Lehmann's bounds on three ³B₃u levels of two electrons on four charges 3/2 (60° rhombus, R = 1.5 bohr)

Two electrons move in the continuum around fixed point charges: X(1), X(2), X(3) and X(4) go round a rhombus of side R, whose angle at X(1) is 60°, where R = 1.5. In atomic units Ĥ = h₁ + h₂ + 1/r₁₂, with h = −∇²/2 − (3/2)/r_X(1) − (3/2)/r_X(2) − (3/2)/r_X(3) − (3/2)/r_X(4). Energies omit the Coulomb energy among the centres, 5·(9/4)/1.5 + (9/4)/2.598 ≈ 8.366. The point group is D2h, with X(1) at (1.30, 0, 0), X(2) at (0, 0.75, 0), X(3) at (−1.30, 0, 0) and X(4) at (0, −0.75, 0). In the sector ³B₃u (transforming like x), the levels are E₀ ≤ E₁ ≤ …, with each multiplet counted once. Enclose the lowest few together.

Energy bounds are rounded outwards (lower ones and ρ down, upper ones up), and certified gaps are rounded up. Heights above E₀ and their percentages come from the printed bounds.

The states of h below −0.91 are counted by the eigenvalues above 1 of its Birman–Schwinger kernel. Expanding that in 1540 Sturmians, with a bound on the rest, shows that eigenvalue number 29 is at most 0.963, so there are only 28: 7×ag + 5×b₃u + 5×b₂u + 4×b₁u + 2×b₁g + 2×b₂g + 2×b₃g + au. Gaussian orbitals |i⟩ approximate those, and b₃u + 2×ag + b₁g + b₂g + b₂u + b₃g more allow for correlation. Bounds on their residuals prove h ≥ Σ eᵢ|i⟩⟨i| − 0.91(1 − P), where P projects on all 35. These are the main ones used below, with their radius about the centre of charge, their mean inverse distance from each kind of centre (which shows where they sit) and their e:

orbital | √⟨r²⟩ | ⟨1/r_X(1)⟩ | ⟨1/r_X(2)⟩ | e
1ag | 1.04 | 0.81 | 1.16 | −4.580
1b₃u | 1.46 | 1.09 | 0.70 | −3.544
2ag | 1.65 | 1.00 | 0.78 | −2.738
3ag | 2.3 | 0.50 | 0.58 | −2.013
2b₃u | 2.9 | 0.48 | 0.42 | −1.615
3b₃u | 2.6 | 0.53 | 0.47 | −1.300
4b₃u | 3.3 | 0.35 | 0.35 | −1.091
5b₃u | 4.9 | 0.29 | 0.27 | −0.946

Without repulsion a configuration has its bare energy, the sum of its e. A state with an electron outside P is only known to lie above −4.580 − 0.91 = −5.490, a ceiling on every bound from these orbitals. Bazley's projection restores part of the repulsion: by Cauchy–Schwarz, 1/r₁₂ is at least the operator that is (Q r₁₂ Q)⁻¹ on a set Q of configurations and 0 elsewhere, so that replacement lowers every level.

Alone in Q, a configuration is lifted by 1/⟨r₁₂⟩, which is less than its true ⟨1/r₁₂⟩, while the others stay at their bare energies. The lowest few are:

sector | configuration | bare | ⟨r₁₂⟩ | bare + 1/⟨r₁₂⟩ | ⟨1/r₁₂⟩
³B₃u | 1ag 1b₃u | −4.580 − 3.544 = −8.124 | 1.931 | −7.61 | 0.589
³B₃u | 1b₃u 2ag | −3.544 − 2.738 = −6.282 | 2.489 | −5.88 | 0.487
³B₃u | 1ag 2b₃u | −4.580 − 1.615 = −6.195 | 2.902 | −5.85 | 0.410
³B₃u | 1ag 3b₃u | −4.580 − 1.300 = −5.880 | 2.631 | −5.50 | 0.453
³B₃u | 1ag 4b₃u | −4.580 − 1.091 = −5.671 | 3.286 | −5.37 | 0.349
³B₃u | 1b₃u 3ag | −3.544 − 2.013 = −5.557 | 2.525 | −5.16 | 0.463
³B₃u | 1ag 5b₃u | −4.580 − 0.946 = −5.526 | 4.749 | −5.32 | 0.264

That projection supplies a ρ ≤ Eₙ. Take the lowest n Ritz functions ψ of K correlated Gaussians, with upper bounds λ and residuals r = (Ĥ − λ)ψ. If their matrix of (Ĥ − x)(Ĥ − ρ) has k negative eigenvalues, then at least k levels lie between x and ρ, so Eₙ₋ₖ > x. That is Lehmann's bound. Even with half its kinetic energy, h is certified to stay above −5.8. So with T the electrons' kinetic energy and any s > 0, Ĥ + c ≥ (T + s)/2 for c = 11.6 + s/2. Dividing the product by Ĥ + c gives a weighted bound, in which (ρ + c)μ takes the place of ‖r‖² when x is near λ, for a certified μ ≥ 2⟨r|(T + s)⁻¹|r⟩. For comparison, "one by one" estimates the gap from applying that to single functions from the top down, each taking as its ρ the better of the result for the level above and Bazley's bound on it.

³B₃u has 9·6 (ag⊗b₃u) + 6·3 (b₂u⊗b₁g) + 4·3 (b₁u⊗b₂g) + 3·1 (b₃g⊗au) = 87 configurations. With Q made from the lowest orbitals:

orbitals | size of Q | E₀ ≥ | E₁ ≥ | E₂ ≥ | E₃ ≥
2 | 1 | −7.607 | −6.282 | −6.195 | −5.880
4 | 2 | −7.589 | −6.195 | −5.880 | −5.857
6 | 3 | −7.586 | −6.195 | −5.880 | −5.857
9 | 6 | −7.583 | −6.195 | −5.880 | −5.856
13 | 12 | −7.576 | −5.880 | −5.852 | −5.835
28 | 55 | −7.572 | −5.836 | −5.826 | −5.493
31 | 73 | −7.566 | −5.828 | −5.821 | ceiling
35 | 87 | −7.565 | −5.827 | −5.820 | ceiling

Its E₂ ≥ −5.820 is below every λ₁ found, so n = 2 would fail. Take n = 3, ρ = −5.49, s = 2 and c = 12.6. In brackets is each Ritz value's gap to its weighted lower bound, with both rounded outwards:

K | λ₀ | λ₁ | λ₂ | seconds
6 | −7.471 (2.606) | −5.706 (2.820) | −5.637 (2.235) | 0.6
12 | −7.528 (0.240) | −5.768 (1.835) | −5.755 (1.460) | 1.3
24 | −7.546 (0.049) | −5.800 (0.452) | −5.792 (0.369) | 2.9
48 | −7.5513 (0.0098) | −5.807 (0.089) | −5.801 (0.091) | 8.6
96 | −7.5523 (0.0017) | −5.809 (0.017) | −5.803 (0.016) | 30
192 | −7.55249 (0.00020) | −5.8096 (0.0021) | −5.8035 (0.0023) | 110

At K = 192, the certified gaps compare with the estimates from the matrix's diagonal alone:

level | ‖r‖²/(ρ − λ) | unweighted gap | μ(ρ + c)/(ρ − λ) | weighted gap | one by one
E₀ | 0.172/2.06249 ≈ 0.083 | 0.085 | 5.47×10⁻⁵·7.11/2.06249 ≈ 0.00019 | 0.00020 | 0.00021
E₁ | 0.145/0.3196 ≈ 0.45 | 0.68 | 8.94×10⁻⁵·7.11/0.3196 ≈ 0.0020 | 0.0021 | 0.16
E₂ | 0.206/0.3135 ≈ 0.66 | 0.44 | 9.67×10⁻⁵·7.11/0.3135 ≈ 0.0022 | 0.0023 | 0.0022

level | leading configurations (uncertified) | best enclosure | height above E₀
E₀ | 1ag 1b₃u 99% | [−7.55269, −7.55249] | —
E₁ | 1ag 2b₃u 66%, 1b₃u 2ag 30% | [−5.8117, −5.8096] | [1.74079, 1.74309] (±0.066%)
E₂ | 1b₃u 2ag 67%, 1ag 2b₃u 30% | [−5.8058, −5.8035] | [1.74669, 1.74919] (±0.072%)